Sums of squares for a spin-½ chain with XZ, YY and X terms

Each site n ∈ ℤ has a spin ½, with Pauli matrices Xₙ, Yₙ, Zₙ, and

H = Σₙ [XₙZₙ₊₁ + YₙYₙ₊₁ + Xₙ].

Bound the ground-state energy per site, e, by writing H as a constant plus squares.

Bounds are rounded outwards (lower ones down, upper ones up). Gaps come from the printed numbers.

Term by term, e ≥ −3. Anticommuting terms do better: (X₁Z₂ + Y₂Y₃ + X₂)² = 3, so e ≥ −√3 ≥ −1.733.

A square A†A has a nonnegative mean, and a Pauli string's lies in [−1, 1]. Write ≃ for equality once summed over translates.
A = 5 + 11X₂ + 9iY₂ + 7iY₃ + 7Z₃ + 7iY₁Z₂ + 2X₂Z₃ + 4iY₂X₃ + Y₂Y₃ − 3iZ₂Y₃ has A†A = 404 + 144X₂ − 240Z₂ + 170X₃ + 122Z₃ + 154Y₁Y₂ + 28X₂X₃ + 198X₂Z₃ + 14Y₂Y₃ − 126Z₂X₃ − 36Z₂Z₃ − 42Y₁Y₃ − 14Y₁X₂Y₃ + 28Y₁Y₂Z₃ + 98Y₁Z₂Y₃ ≃ 404 + 314X₁ − 118Z₁ + 28X₁X₂ + 198X₁Z₂ + 168Y₁Y₂ − 126Z₁X₂ − 36Z₁Z₂ − 42Y₁Y₃ − 14Y₁X₂Y₃ + 28Y₁Y₂Z₃ + 98Y₁Z₂Y₃.
B = 11 − iY₂ + 4X₃ + 3Z₃ − iY₁Z₂ + 5X₂Z₃ − 4iY₂X₃ + 4Y₂Y₃ + 3X₃Z₄ + 4Y₃Y₄ has B†B = 230 + 30X₂ + 96X₃ + 34Z₃ + 24Z₄ + 110X₂Z₃ + 112Y₂Y₃ + 40Z₂X₃ + 10Z₂Z₃ + 66X₃Z₄ + 88Y₃Y₄ + 24Z₃X₄ + 32Y₂Y₄ + 8Y₁X₂Y₃ − 10Y₁Y₂Z₃ − 32Y₂Z₃Y₄ ≃ 230 + 126X₁ + 58Z₁ + 176X₁Z₂ + 200Y₁Y₂ + 64Z₁X₂ + 10Z₁Z₂ + 32Y₁Y₃ + 8Y₁X₂Y₃ − 10Y₁Y₂Z₃ − 32Y₁Z₂Y₃.
C = 8 − 7iY₂ + 3X₃ − 6iY₃ + 2Z₃ − 2iY₁Z₂ + 7X₂Z₃ − 9iY₂X₃ − 2Y₂Y₃ + 7iZ₂Y₃ + 8Y₃Y₄ has C†C = 413 + 56X₂ − 84Z₂ + 150X₃ + 104Z₃ − 84X₂X₃ + 238X₂Z₃ + 88Y₂Y₃ + 56Z₂Z₃ + 128Y₃Y₄ − 28Y₁Y₃ − 32Y₂Y₄ − 8Y₁X₂Y₃ − 28Y₁Y₂Z₃ + 24Y₁Z₂Y₃ − 144Y₂Z₃Y₄ ≃ 413 + 206X₁ + 20Z₁ − 84X₁X₂ + 238X₁Z₂ + 216Y₁Y₂ + 56Z₁Z₂ − 60Y₁Y₃ − 8Y₁X₂Y₃ − 28Y₁Y₂Z₃ − 120Y₁Z₂Y₃.
The summand of H is then ≃ 0.00161 A†A + 0.00312 B†B + 0.00049 C†C − 1.57041 + 0.0004 X₁ − 0.00078 Z₁ − 0.00392 X₁X₂ + 0.01548 X₁Z₂ − 0.00032 Y₁Y₂ + 0.00318 Z₁X₂ − 0.00068 Z₁Z₂ − 0.00282 Y₁Y₃ + 0.0015 Y₁X₂Y₃ − 0.00016 Y₁Y₂Z₃ + 0.00086 Y₁Z₂Y₃, so e ≥ −1.60051, after subtracting the sizes of the leftover strings.

Matrix-product states of bond dimension χ give e ≤ −1.391 (χ = 2), −1.449 (χ = 4) and −1.454 (χ = 8 to 32). From its unrounded means, the best has ⟨A†A⟩ = 33.3, ⟨B†B⟩ = 16.5 and ⟨C†C⟩ = 39. With their weights these contribute 0.054 + 0.051 + 0.019 = 0.124 to its excess of about 0.147 over −1.60051, and the leftover strings the rest. The best product state found has −1.333, which puts the correlation energy at about 0.121. Gaps to −1.454 below are fractions of that.

A semidefinite program finds the best squares built from all strings, of limited length, in a window of sites, with leftover terms of H bounded by their size:

most factors | most sites spanned | window | strings | e ≥ | gap | time
1 | 1 | 4 | 13 | −2.00001 | 451% | 0.01 s
1 | 1 | 12 | 37 | −2.00001 | 451% | 0.02 s
2 | 2 | 4 | 40 | −1.517 | 52% | 0.03 s
2 | 2 | 10 | 112 | −1.481 | 22% | 0.3 s
2 | 3 | 6 | 100 | −1.482 | 23% | 0.2 s
3 | 3 | 4 | 112 | −1.516 | 51% | 0.1 s
3 | 3 | 6 | 208 | −1.481 | 22% | 2 s
2 | 3 | 10 | 184 | −1.470 | 13% | 2 s

So −1.470 ≤ e ≤ −1.454. The lower bound comes from the row (2, 3, 10), by a separate certificate that is not printed. The row (2, 2, 10) falls from −1.481 to −1.503 when the squares may not use Zₙ anywhere, −1.493 without Xₙ, −1.492 without Yₙ, −1.490 without YₙZₙ₊₁, −1.490 without XₙYₙ₊₁, −1.485 without XₙXₙ₊₁, −1.484 without ZₙYₙ₊₁ and −1.484 without YₙYₙ₊₁. Other strings, which it uses no more than these, were not tested.

uncertified mean | best row's optimum | trial state
XₙZₙ₊₁ | −0.400 | −0.366
YₙYₙ₊₁ | −0.631 | −0.613
Xₙ | −0.439 | −0.476
Zₙ | 0.176 | 0.196
XₙXₙ₊₁ | 0.254 | 0.298
ZₙXₙ₊₁ | 0.226 | 0.165
ZₙZₙ₊₁ | 0.078 | 0.102
YₙYₙ₊₂ | 0.505 | 0.502
YₙXₙ₊₁Yₙ₊₂ | −0.257 | −0.261